Positive kernels for the spin-1 chain with Heisenberg couplings 1/r³ and short-range Ising bonds

Each site n ∈ ℤ has a spin Sₙ of length 1 (ħ = 1), and

H = Σₙ Σᵣ J(r) Sₙ·Sₙ₊ᵣ + Σₙ [0.5 SᶻₙSᶻₙ₊₁],

with J(r) = 1/r³ for every r ≥ 1. Bound the ground-state energy per site, e, with no cut-off on the range.

Bounds are rounded outwards (lower ones down, upper ones up), and each term of a lower bound, such as the self-energy, is rounded down. Gaps and percentages come from the printed numbers.

For a block of ℓ adjacent spins with total spin T, let Q(ℓ) = T² ≥ 0. Summed over positions, it holds each pair at distance r < ℓ with weight 2(ℓ − r), and each Sₙ² with weight ℓ. Since J = 1, 1/8, 1/27, 1/64, 1/125, 1/216, … is convex, the numbers a(ℓ) = [J(ℓ − 1) − 2J(ℓ) + J(ℓ + 1)]/2 are positive: a(4) ≈ 0.00689, a(5) ≈ 0.00213, a(6) ≈ 0.000828, a(7) ≈ 0.000376, …. Per site, the sum of a(ℓ)Q(ℓ) over ℓ ≥ 4 is ½G(0) Sₙ² + Σᵣ G(r) Sₙ·Sₙ₊ᵣ, where G equals J for r ≥ 3 and continues inwards along a straight line, G(2) = 101/1728, G(1) = 23/288 and G(0) = 175/1728. G is called a positive kernel because this operator is nonnegative.

Taking that operator out of H leaves J − G = 265/288 at r = 1 and 115/1728 at r = 2, the short-range terms, and the self-energy −(175/3456) Sₙ² = −175/1728. Apart from that constant, this is the sum of the translates of

K = (265/576) (S₁·S₂ + S₂·S₃) + (115/1728) S₁·S₃ + (1/4) (Sᶻ₁Sᶻ₂ + Sᶻ₂Sᶻ₃),

and so at least K's lowest level per site. The sectors of K begin at −1.470 for total Sᶻ = 0 (7 states), −1.66403 for ±1 (6), −0.320 for ±2 (3) and 2569/1728 ≈ 1.487 for ±3 (1). So e ≥ −1.6641 − 0.1013 = −1.7654.

A matrix-product state of bond dimension 24, with blocks of over 49 spins bounded piecewise by Cauchy–Schwarz, gives e ≤ −1.647. It has ⟨Q(4)⟩ = 1.93, ⟨Q(5)⟩ = 2.92, ⟨Q(6)⟩ = 2.46, ⟨Q(7)⟩ = 3.43 and ⟨Q(12)⟩ = 4.03. Its Σ a(ℓ)⟨Q(ℓ)⟩ over 4 ≤ ℓ ≤ 49 is 0.025, which is 21% of the gap from −1.647 down to −1.7654.

Using only blocks with ℓ ≥ 6 gives G(0), …, G(4) ≈ 0.0249, 0.0215, 0.0181, 0.0147, 0.01137, so J − G ≈ 0.9785, 0.1069, 0.0223, 0.0043. Sharing each remaining term unevenly among its copies on five spins gives

K = 0.1 S₁·S₂ + 0.4 S₂·S₃ + 0.3785 S₃·S₄ + 0.1 S₄·S₅ − 0.1 S₁·S₃ + 0.3069 S₂·S₄ − 0.1 S₃·S₅ + 0.01115 S₁·S₄ + 0.01115 S₂·S₅ + 0.0043 S₁·S₅ − 0.1 Sᶻ₁Sᶻ₂ + 0.4 Sᶻ₂Sᶻ₃ + 0.3 Sᶻ₃Sᶻ₄ − 0.1 Sᶻ₄Sᶻ₅.

The lowest sectors of K begin at −1.630 for total Sᶻ = 0, −1.6534 for ±1, −1.483 for ±2 and −1.234 for ±3. So e ≥ −1.6534 − 0.0249 (self-energy) − 0.0002 (rounding of the couplings) = −1.6785.

Below, couplings that fit in a cluster are bounded by minimizing over density matrices with equal left and right marginals. The longer ones are each set to their least value, −2 J(r), or absorbed in a kernel that equals J at those distances. It is the straight line, or an optimized one that may hold any squares of weighted sums of 25 adjacent spins. A gap is the distance to −1.647 as a fraction of |e| ≈ 1.647.

spins | ΣJ beyond the cluster | bond by bond | gap | straight line | gap | optimized | gap | its time
3 | 0.077 | −1.848 | 12% | −1.738 | 5.5% | −1.732 | 5.2% | 0.1 s
4 | 0.040 | −1.817 | 10% | −1.725 | 4.7% | −1.720 | 4.4% | 0.1 s
5 | 0.024 | −1.713 | 4.0% | −1.673 | 1.6% | −1.672 | 1.5% | 0.4 s

Altogether −1.672 ≤ e ≤ −1.647. The lower bound comes from the table's optimized entry for five spins, by a separate certificate that is not printed. On five spins the optimized kernel leaves a gap of 0.025, 2.6 times smaller than the 0.066 from bounding far bonds one by one. The kernels there, and the uncertified means of Sₙ·Sₙ₊ᵣ, are:

r | J | straight-line G | optimized G | mean with the optimized G | in the trial state
0 | – | 0.0249 | 0.0186 | – | –
1 | 1.0 | 0.0215 | 0.0163 | −1.372 | −1.334
2 | 0.13 | 0.0181 | 0.0138 | 0.882 | 0.875
3 | 0.037 | 0.0147 | 0.0119 | −0.837 | −0.784
4 | 0.016 | 0.0114 | 0.0103 | 0.868 | 0.738